Boundary terms in a cluster bound for the t–J model on a chain with pentagons and five sites per cell at n = 1/2

Spin-½ electrons move on an infinite one-dimensional lattice with sites A, B, C, D and E in each cell, and the operators c are projected so that no site is doubly occupied. Each cell's bonds, with the far end's cell offset in brackets, are of four types:
  α: A–D, D–A(1)
  β: B–C, B–E
  γ: B–D
  δ: B–B(1)
Coordination numbers are 2 for A, 5 for B, 1 for C and E, and 3 for D.

  H = Σ_bonds [−t T_ij + J(S_i·S_j − (1/4) n_i n_j)],

with T_ij = Σ_σ (c†_iσ c_jσ + h.c.), n_i = n_i↑ + n_i↓ and S_i the spin at i. Here t = −1 and J = 1.5. There are n = 1/2 electrons per site, or 5/2 per cell, and e is the ground-state energy per site.

Take the cluster A0 B0 C0 D0 A1 B1, with sites numbered 1 to 6 in that order. Sites are named by position, so B1 is site B of cell 1. Which equalities between the means of equivalent operators raise its lower bound on e most, starting from equal weights?

Bounds are rounded outwards (lower ones down, upper ones up). Gaps and percentages come from the printed numbers.

Averaging a ground state over the lattice's symmetries keeps its energy and gives equivalent terms equal means. The equivalent sites are C ~ E. So if a cluster operator h has the same total coefficient, for each type of term, as one cell of H − μ Σ n_i, then 5e − 2.5μ = ⟨h⟩, which is at least the lowest level λ of h over all sectors of particle number and Sᶻ. Each bound has its own best μ, and a cluster's means refer to a mixture of the lowest states of h with the right density. The cluster has the bonds α 14 45, β 23, γ 24, δ 26. Equal weights give
  h = (T_14 + T_24 + T_26 + T_45) + 2 T_23 + 1.5(S_1·S_4 + S_2·S_4 + S_2·S_6 + S_4·S_5) − 0.375(n_1 n_4 + n_2 n_4 + n_2 n_6 + n_4 n_5) + 3 S_2·S_3 − 0.75 n_2 n_3 − μ[0.5(n_1 + n_2 + n_5 + n_6) + 2 n_3 + n_4],
and e ≥ −1.09175 at μ ≈ −1.26. The largest sector has 90 states.

Upper bounds come from trial states. Uncorrelated sites, filled at random, have energy −0.1125. A Fermi sea with one fixed spin direction on each site in a doubled cell (a net spin of 0.05 per site, densities that differ by up to 0.53 on equivalent sites) gives e ≤ −0.66833. Matrix-product states of bond dimension 16, 40 and 100 give e ≤ −0.87796, −0.89573 and −0.90033. A gap is the distance from a lower bound to −0.90033, relative to the energy −0.1125 + 0.90033 = 0.78783 gained over the uncorrelated sites.

If operators F and G are equivalent in the lattice, a multiple of F − G may be added to h, and the best one forces ⟨F⟩ = ⟨G⟩. We write S_ij = ½ c†_i σ c_j + h.c. (σ being the Pauli matrices). For the five types of operator whose means disagree most, among simple ones on up to three orbitals, imposing just the most violated relation gives
  T_25 − T_56, with mean 0.083: e ≥ −1.09111;
  n_6 S_2·S_5 − n_2 S_5·S_6, with mean 0.056: e ≥ −1.09047;
  S_1·S_2 − S_5·S_6, with mean 0.047: e ≥ −1.08926;
  n_5 n_6 − n_2 n_5, with mean 0.035: e ≥ −1.09086;
  S_6·S_25 − S_2·S_56, with mean 0.012: e ≥ −1.09171.
Each step below makes such trials and keeps the best, reoptimizing all coefficients. An arrow is a translation, and ~ another symmetry.
step | F | G | their sites | ⟨F⟩, ⟨G⟩ before | both after | lower bound | its rise as a share of the starting gap
1 | S_1·S_2 | S_5·S_6 | A0 B0 → A1 B1 | 0.006, −0.041 | −0.008 | −1.08926 | 1.3%
2 | T_25 | T_56 | B0 A1 ~ A1 B1 | 0.088, −0.014 | 0.062 | −1.08874 | 0.3%
3 | n_5 n_6 | n_2 n_5 | A1 B1 ~ B0 A1 | 0.453, 0.433 | 0.435 | −1.08854 | 0.1%
4 | T_12 | T_56 | A0 B0 → A1 B1 | 0.096, 0.067 | 0.077 | −1.08837 | 0.1%
5 | n_2 T_56 | n_6 T_25 | B0 A1 B1 ~ B1 B0 A1 | 0.070, 0.060 | 0.069 | −1.08835 | 0.01%

Steps 1, 2, 3, 4 and 5 bring in operators that h did not contain. Rounded to three decimals, the final certificate, at μ = −1.247, adds to h
  0.305(S_1·S_2 − S_5·S_6) + 0.017(T_25 − T_56) + 0.086(n_5 n_6 − n_2 n_5) + 0.051(T_12 − T_56) + 0.026(n_2 T_56 − n_6 T_25).
With 0, 1, 2, … electrons the lowest levels are about 0.00, −1.42, −2.325, −2.324, −2.324, −1.47, −0.03. The proved minimum gives e ≥ [−2.32459 − 1.247 × 2.5]/5 ≥ −1.08842. A separate certificate, not shown, has less rounded coefficients, and its own minimum over all particle numbers gives −1.08835.

Optimizing the weights of H's terms imposes 5 relations and gives −1.09172. Whole families add to that:
family | more relations | lower bound | share of that gap closed
+ n_k S_i·S_j | 13 | −1.08839 | 1.7%
+ S_i·S_j | 3 | −1.08873 | 1.6%
+ n_i n_j | 3 | −1.08958 | 1.1%
+ T_ij | 3 | −1.09054 | 0.6%
+ S_k·S_ij | 13 | −1.09159 | 0.1%
+ the families on up to two orbitals together | 9 | −1.08798 | 2.0%
+ the families on up to three orbitals together | 51 | −1.08599 | 3.0%
The single families' largest mismatches at the optimized weights are n_6 S_2·S_5 0.024 against n_2 S_5·S_6 −0.032; S_1·S_2 0.007 against S_5·S_6 −0.041; n_5 n_6 0.487 against n_1 n_2 0.447; T_12 0.071 against T_56 −0.011; S_6·S_25 0.029 against S_2·S_56 0.016.
The families n_k T_ij and n_k n_i n_j, with 16 relations in all, gain next to nothing alone and have no row. The last row took 0.7 s from a warm start, and the five chosen relations reach 59% of its gain over their starting point.

The gap 0.18566 of the best bound splits among the terms of H by the difference of their uncertified means:
term | coefficient per site | mean in the bound | in the best trial state | part of the gap
T_ij on α bonds | 0.4 | −0.6394 | −0.5197 | 0.0479
S_i·S_j on α bonds | 0.6 | −0.1820 | −0.1436 | 0.0230
n_i n_j on α bonds | −0.15 | 0.2726 | 0.3205 | −0.0072
T_ij on β bonds | 0.4 | −0.6787 | −0.5392 | 0.0558
S_i·S_j on β bonds | 0.6 | −0.0682 | −0.0921 | −0.0143
n_i n_j on β bonds | −0.15 | 0.0934 | 0.1453 | −0.0078
T_ij on γ bonds | 0.2 | −0.2702 | −0.3472 | −0.0154
S_i·S_j on γ bonds | 0.3 | −0.0898 | −0.1526 | −0.0188
n_i n_j on γ bonds | −0.075 | 0.4757 | 0.4398 | 0.0027
T_ij on δ bonds | 0.2 | −0.3567 | −0.2539 | 0.0206
S_i·S_j on δ bonds | 0.3 | −0.4076 | −0.1035 | 0.0912
n_i n_j on δ bonds | −0.075 | 0.5793 | 0.4725 | 0.0080

Result: −1.08599 ≤ e ≤ −0.90033, a gap of 24%. The lower bound comes from adding the families on up to three orbitals together, by a separate certificate that is not shown. The best mean-field energy found, −0.66833, is too high by 0.23200 to 0.41766.